The magnetization curve of the spin-(3/2, ½, 1) Heisenberg diamond chain

Each cell n ∈ ℤ has spins aₙ, bₙ and cₙ of lengths 3/2, ½ and 1 (ħ = 1), and

H = H₀ − h Sᶻ_total, with H₀ = Σₙ [aₙ·bₙ + aₙ·cₙ + bₙ·aₙ₊₁ + cₙ·aₙ₊₁ + 2 bₙ·cₙ].

Bound M, the ground state's Sᶻ per cell, for h ≥ 0.

Bounds on energies, M and h are rounded outwards (lower ones down, upper ones up).

Let e(h) be the ground-state energy per cell. At h = 6, the translates of

K = a₁·b₁ + a₁·c₁ + b₁·a₂ + c₁·a₂ + 2 b₁·c₁ − 3 aᶻ₁ − 3 aᶻ₂ − 6 bᶻ₁ − 6 cᶻ₁

add up to H. The lowest sectors of K begin at −10.175 for total Sᶻ = 3/2 (15 states), −11.651 for 5/2 (9), −12.5 for 7/2 (4) and −12.5 for 9/2 (1). So e(6) ≥ −12.5.

Below, L ≤ e comes in the same way from clusters of up to eight spins, with optimized weights. A matrix-product state with ⟨H₀⟩ ≤ ε and magnetization m (both rounded safely) gives e ≤ U = ε − hm, rounded up. Reversing all spins shows that M ≥ 0 for h > 0. A ground state at h is a trial state at h′, so (h′ − h)M ≤ U(h) − L(h′), and the best h′ on each side gives the last column. A cluster certificate proves M = 3 for h > 6.001.

h | ε | m | U | L | proved M
0 | −4.6553 | 0 | −4.6553 | −4.798 | within ±0.34
0.5 | −4.6178 | 0.1287 | −4.6821 | −4.843 | 0 to 0.62
1 | −3.9672 | 1 | −4.9672 | −4.992 | 0.24 to 1.01
1.5 | −3.9672 | 1 | −5.4672 | −5.473 | 0.950 to 1.007
2 | −3.9672 | 1 | −5.9672 | −5.9723 | 0.988 to 1.014
2.5 | −3.9672 | 1 | −6.4672 | −6.4739 | 0.99 to 1.12
3 | −3.3512 | 1.2127 | −6.9893 | −7.025 | 1.03 to 1.41
3.5 | −2.4461 | 1.492 | −7.6681 | −7.693 | 1.28 to 1.67
4 | −0.49999 | 2 | −8.49999 | −8.50001 | 1.61 to 2.01
4.5 | −0.49999 | 2 | −9.49999 | −9.50001 | 1.99996 to 2.00001
5 | −0.49999 | 2 | −10.49999 | −10.50001 | 1.99998 to 2.00001
5.5 | −0.49999 | 2 | −11.49999 | −11.50001 | 1.99998 to 2.00002
6 | −0.49999 | 2 | −12.49999 | −12.5 | 1.99 to 3
6.5 | 5.5 | 3 | −14 | −14 | 3

The trial energy −3.9672 − h exceeds L(1) by at most 0.0248 and L(2.5) by at most 0.0067, so 1 − 0.0248/(h − 1) ≤ M ≤ 1 + 0.0067/(2.5 − h) in between. For 1.375 ≤ h ≤ 2.125, this keeps M within 0.933 to 1.018, where 1 is 1/3 of saturation. The trial state at h = 1 has, averaged over n, ⟨aᶻₙ⟩ = 1.357, ⟨bᶻₙ⟩ = 0.119, ⟨cᶻₙ⟩ = −0.477, ⟨aₙ·bₙ⟩ = 0.328, ⟨aₙ·cₙ⟩ = −1.312, ⟨bₙ·aₙ₊₁⟩ = 0.328, ⟨cₙ·aₙ₊₁⟩ = −1.312 and ⟨bₙ·cₙ⟩ = −1.000.

The trial energy −0.49999 − 2h exceeds L(4) by at most 0.00002 and L(6) by at most 0.00001, so 2 − 0.00002/(h − 4) ≤ M ≤ 2 + 0.00001/(6 − h) in between. For 4.5 ≤ h ≤ 5.5, this keeps M within 1.99996 to 2.00002, where 2 is 2/3 of saturation. The trial state at h = 4 has, averaged over n, ⟨aᶻₙ⟩ = 1.500, ⟨bᶻₙ⟩ = −0.167, ⟨cᶻₙ⟩ = 0.667, ⟨aₙ·bₙ⟩ = −0.250, ⟨aₙ·cₙ⟩ = 1.000, ⟨bₙ·aₙ₊₁⟩ = −0.250, ⟨cₙ·aₙ₊₁⟩ = 1.000 and ⟨bₙ·cₙ⟩ = −1.000.

At h = 5, the rows 4 and 6 give (−8.50001 + 10.49999)/1 ≤ M ≤ (−10.49999 + 12.5)/1.

The rounded table can't prove an exactly flat plateau, but it limits how wide one can be. A state of magnetization M has ⟨H₀⟩ ≥ L + hM for every row of the first table. To be a ground state it must lie at or below every trial energy, which is possible only between the fields listed here for chosen values of M.

M | ⟨H₀⟩ ≥ | lowest h | highest h
0 | −4.798 | 0 | (−3.9672 + 4.798)/1 ≤ 0.84
1 | −3.9723 | (−3.9723 + 4.6178)/(1 − 0.1287) ≥ 0.74 | (−3.3512 + 3.9723)/(1.2127 − 1) ≤ 2.93
2 | −0.5 | (−0.5 + 2.4461)/(2 − 1.492) ≥ 3.83 | (5.5 + 0.5)/(3 − 2) ≤ 6.00